The best order of 8 unequal ions in a linear harmonic trap

8 classical particles move on the x axis: 5 of kind A (charge q = 1, trap energy 0.5x²), 2 of kind B (charge q = 3, trap energy 2x²) and 1 of kind C (charge q = 4, trap energy 2x²). A pair at distance r adds qq′/r. Find the order in the ground state, and enclose its energy E₀.

Bounds, including the cost of other orders, are rounded outwards (lower ones down, upper ones up), and the closest rival's energy down and its slack up. Percentages come from the printed bounds.

Clusters first. Write each trap energy as kx²/2. The k total 17, so Lagrange's identity bounds the trap energy below by Σ_pairs kk′r²/34, and each pair can be minimized alone.
pair | number | energy | best r | minimum
AA | 10 | (1/34)r² + 1/r | 2.571 | 0.5834
AB | 10 | (2/17)r² + 3/r | 2.336 | 1.9262
AC | 5 | (2/17)r² + 4/r | 2.571 | 2.3335
BB | 1 | (8/17)r² + 9/r | 2.123 | 6.3603
BC | 2 | (8/17)r² + 12/r | 2.336 | 7.7049
So E₀ ≥ 58.53. The sum of a triple's three such pair energies has the minimum (certified as below) AAA 1.953 (×10), ABA 4.652 (×20), ACA 5.563 (×10), ABB 10.897 (×5), ABC 12.644 (×10), BBC 23.988 (×1). Each pair lies in 6 triples, and dividing the total by 6 gives E₀ ≥ 62.18. The 70 clusters of 4, divided by 15, give 65.97. The 56 clusters of 5, divided by 20, give 69.02.

In a fixed order each pair energy is convex in x′ − x, so it lies above its tangent at trial positions, a constant force qq′/r². The particles then decouple. With G the net force on one from the others, minimizing kx²/2 − Gx gives E ≥ E_trial − Σ (kx − G)²/(2k) for that whole order. Take AAABBCAA at −3.33, −2.57, −1.92, −1.02, 0.11, 1.41, 2.51, 3.3. For each later particle, a row gives the distance, the pair energy and the force on that particle.
A₁ | 0.76, 1.3158, 1.731 | 1.41, 0.7092, 0.503 | 2.31, 1.2987, 0.562 | 3.44, 0.8721, 0.254 | 4.74, 0.8439, 0.178 | 5.84, 0.1712, 0.029 | 6.63, 0.1508, 0.023
A₂ | 0.65, 1.5385, 2.367 | 1.55, 1.9355, 1.249 | 2.68, 1.1194, 0.418 | 3.98, 1.005, 0.253 | 5.08, 0.1969, 0.039 | 5.87, 0.1704, 0.029
A₃ | 0.9, 3.3333, 3.704 | 2.03, 1.4778, 0.728 | 3.33, 1.2012, 0.361 | 4.43, 0.2257, 0.051 | 5.22, 0.1916, 0.037
B₄ | 1.13, 7.9646, 7.048 | 2.43, 4.9383, 2.032 | 3.53, 0.8499, 0.241 | 4.32, 0.6944, 0.161
B₅ | 1.3, 9.2308, 7.101 | 2.4, 1.25, 0.521 | 3.19, 0.9404, 0.295
C₆ | 1.1, 3.6364, 3.306 | 1.89, 2.1164, 1.12
A₇ | 0.79, 1.2658, 1.602
particle | G | kx | slack
A₁ | −3.28 | −3.33 | 0.0013
A₂ | −2.624 | −2.57 | 0.0015
A₃ | −2.011 | −1.92 | 0.0041
B₄ | −3.967 | −4.08 | 0.0016
B₅ | 0.531 | 0.44 | 0.0010
C₆ | 5.499 | 5.64 | 0.0025
A₇ | 2.585 | 2.51 | 0.0028
A₈ | 3.267 | 3.3 | 0.00054
The rows' pair energies sum to 5.3617 + 5.9657 + 6.4296 + 14.4472 + 11.4212 + 5.7528 + 1.2658, and the trap adds 25.3664. The minimum for AAABBCAA is therefore in [75.995, 76.011].

trial for AAABBCAA | lower | upper | gap/E₀
equal spacing 0.9 from −3.35, matched to the equilibrium | 51 | 80 | 38%
equilibrium rounded to 0.1 | 75.55 | 76.04 | 0.64%
equilibrium rounded to 0.01 | 75.995 | 76.011 | 0.021%
equilibrium rounded to 0.001 | 76.00900 | 76.00912 | 0.00016%
Measured from the final upper bound, the cluster bounds leave 23%, 18%, 13% and 9.2%.

The closest rival, AAAABBCA, taken at −3.42, −2.69, −2.07, −1.49, −0.65, 0.47, 1.81, 3.12, has the unbalanced forces −0.033, 0.022, −0.008, −0.021, 0.083, −0.071, 0.072, −0.014, so it can't go below its energy less its slack, 76.375 − 0.004 = 76.371. Certifying all 84 orders (up to reflection) at their equilibria, in interval arithmetic, took 0.2 s. The table has the lowest 14 and the highest two.
rank | order | spacings | E, at least
1 | AAABBCAA | 0.75, 0.65, 0.91, 1.13, 1.29, 1.11, 0.78 | 76.00911
2 | AAAABBCA | 0.73, 0.62, 0.58, 0.84, 1.12, 1.34, 1.31 | 76.375
3 | AAACBBAA | 0.75, 0.65, 1.00, 1.26, 1.15, 1.01, 0.79 | 76.444
4 | AAABBACA | 0.75, 0.65, 0.91, 1.12, 0.83, 0.97, 1.29 | 76.559
5 | AABBACAA | 0.79, 1.01, 1.14, 0.81, 0.93, 1.09, 0.78 | 76.752
6 | AABABCAA | 0.78, 1.00, 0.81, 0.81, 1.28, 1.10, 0.78 | 76.784
7 | AAABABCA | 0.75, 0.64, 0.89, 0.79, 0.80, 1.33, 1.30 | 76.827
8 | AAABCBAA | 0.75, 0.65, 0.91, 1.24, 1.26, 1.01, 0.78 | 76.957
9 | AAAABBAC | 0.73, 0.62, 0.58, 0.84, 1.10, 0.86, 1.02 | 77.28
10 | AABABACA | 0.78, 0.99, 0.80, 0.80, 0.82, 0.96, 1.29 | 77.35
11 | AABBAACA | 0.78, 1.01, 1.13, 0.78, 0.54, 0.93, 1.28 | 77.46
12 | AAACBABA | 0.74, 0.65, 1.00, 1.24, 0.82, 0.83, 1.19 | 77.61
13 | AAAAABBC | 0.72, 0.61, 0.55, 0.54, 0.80, 1.11, 1.42 | 77.62
14 | AAABBAAC | 0.75, 0.65, 0.90, 1.11, 0.80, 0.56, 0.98 | 77.63
83 | BAAAACAB | 0.79, 0.50, 0.48, 0.49, 0.84, 0.91, 0.85 | 84.30
84 | BAAAAACB | 0.79, 0.50, 0.47, 0.47, 0.48, 0.84, 1.29 | 84.77
The first equilibrium's energy is at most 76.00912. So 76.00911 ≤ E₀ ≤ 76.00912, and the ground state is AAABBCAA. Any inequivalent order costs at least 0.36 more, about 0.47% of E₀.